Inner projections for two particles in a two-dimensional trap, with inverse-quartic repulsion

Two particles in ℝ² have H = ½(p₁² + p₂² + r₁² + r₂²) + V in oscillator units, with V = 3/r⁴ at distance r. E is the second level with relative angular momentum 0 (as for bosons) and an unexcited centre of mass.

Bounds are rounded outwards (lower ones down, upper ones up). Gaps come from the printed numbers.

Write the state as f(r) times the free exp(−r²/4). On f, H = 2 + K + V, and means ⟨…⟩ have the weight r exp(−r²/2). Here Krᵏ = k rᵏ − k² rᵏ⁻², so Kr = −1/r + r, Kr² = −4 + 2r² and Kr³ = −9r + 3r³. Its levels are 0, 2, 4, 6, … ⟨Krᵏ⟩ = 0 and ⟨r⟩ = μ = √(π/2) ≈ 1.253314 give ⟨r⁻¹⟩ = μ, ⟨r²⟩ = 2, ⟨r³⟩ = 3μ, ⟨r⁴⟩ = 8, ⟨r⁵⟩ = 15μ, ⟨r⁶⟩ = 48, ⟨r⁷⟩ = 105μ, ⟨r⁸⟩ = 384, ⟨r⁹⟩ = 945μ and ⟨r¹⁰⟩ = 3840.

Schwarz's inequality gives V ≥ |g⟩⟨g|/⟨g²/V⟩ for any g. Choosing g = (K − ε)f makes this weaker repulsion solvable: it lifts as many of K's levels above ε as the quadratic form G = ⟨fg⟩ + ⟨g²/V⟩ has negative directions. Try f = 1 − (1/2)r², with Kf = 2 − r² and 1/V = r⁴/3:
⟨f²⟩ = ⟨1 − r² + (1/4)r⁴⟩ = 1 − 2 + 2 = 1
⟨r⁴f²⟩ = ⟨r⁴ − r⁶ + (1/4)r⁸⟩ = 8 − 48 + 96 = 56.
So G = (56/3)(ε − 2)² − (ε − 2), negative from 2.000 to 2.054. Hence E − 2 ≥ 2.053.

At ε = 3.47, one of two levels must be lifted:
f = 1 − 4.011r + 8.379r² − 2.947r³
g = 4.011/r − 36.986 + 36.43017r − 12.31713r² + 1.38509r³
⟨fg⟩ ≈ −10.4679
⟨g²/V⟩ ≈ 10.4648.
G ≈ −0.0031 < 0, so E − 2 ≥ 3.47. Bazley's projection on 2, 3, 4, 8 and 16 of K's eigenfunctions gives 2.173, 2.660, 3.184, 3.492 and 3.497.

Building f from the first n of 1, r, r², …, with Rayleigh–Ritz in r², r³, r⁴, …, encloses E − 2. Gaps are relative to V's shift of this level, about 1.51.
n | lower | upper | gap | time
3 | 2.50 | 3.61 | 74% | 10 ms
4 | 3.470 | 3.546 | 5.0% | 10 ms
6 | 3.505 | 3.516 | 0.73% | 20 ms
8 | 3.5064 | 3.5154 | 0.60% | 30 ms
12 | 3.51112 | 3.51206 | 0.062% | 70 ms
16 | 3.51162 | 3.51187 | 0.017% | 0.11 s
24 | 3.5117569 | 3.5117639 | 0.00046% | 0.24 s
So 5.5117569 ≤ E ≤ 5.5117639.